Onsager's bound for 8 ions in an anisotropic harmonic trap

8 classical point ions move in three dimensions, each of charge q = 1. A pair at distance r has the energy qq′/r, and the trap gives each particle (x² + 16y² + 16z²)/2. Enclose the lowest energy E₀.

Bounds are rounded outwards (lower ones down, upper ones up), and the balanced spring constants down. Gaps come from the printed bounds.

Onsager's idea is to smear each charge over a ball of radius a. By Newton's theorem that can only lower the repulsions, and it adds the self-energy 3q²/(5a). The result is a charged fluid, whose energy is convex in its density, so it can't lie below the fluid's equilibrium.

The fluid. A uniform ellipsoid with charge Q = 8 cancels the trap if its semi-axes have the product 3Q/33 = 8/11 and its depolarizing factors are 1/33, 16/33 and 16/33. The semi-axes X, Y, Z = 3.4951, 0.4562, 0.4562 balance spring constants of 0.9999, 15.9972, 15.9972, just below the true ones, which keeps the bound valid. Its energy is 0.9Q² R_F(X², Y², Z²) = 57.6 × 0.786404 ≈ 45.297, with Carlson's elliptic integral.

Smearing also raises a particle's trap energy by (33/10)qa². The two costs are least at a³ = (1/11)q, when the ball has the fluid's density, and then total 0.9q²/a. So a = 0.4496, and with the unrounded a each particle costs 2.00158. Subtracting 16.013 gives E₀ ≥ 29.284.

The best of 300 numerical descents gives 29.284 ≤ E₀ ≤ 29.786. Smearing adds 0.3235 to each of its second moments Σqx², which the table compares with the fluid's.
axis | fluid's edge | farthest particle | fluid's moment | crystal's | smeared crystal's
x | 3.50 | 2.48 | 19.55 | 19.86 | 20.18
y | 0.46 | 0.00 | 0.3330 | 0 | 0.3235
z | 0.46 | 0.00 | 0.3330 | 0 | 0.3235

Overlapping balls account for 18.0% of the gap (uncertified, from unrounded values): 7 pairs within 0.90, the closest at 0.64. The rest is the smeared crystal's energy above the fluid's. Relative to the correlation energy, 15.51, by which the crystal undercuts the 45.297 of the fluid, the gap is 3.2%. Other shapes, each at its best size, do no better:
smearing | lower bound | gap
hollow spheres | 28.48 | 8.4%
Gaussian clouds | 28.74 | 6.7%

By the virial theorem the trap holds a third of E₀, so in any ground state its energy is between 9.761 and 9.929.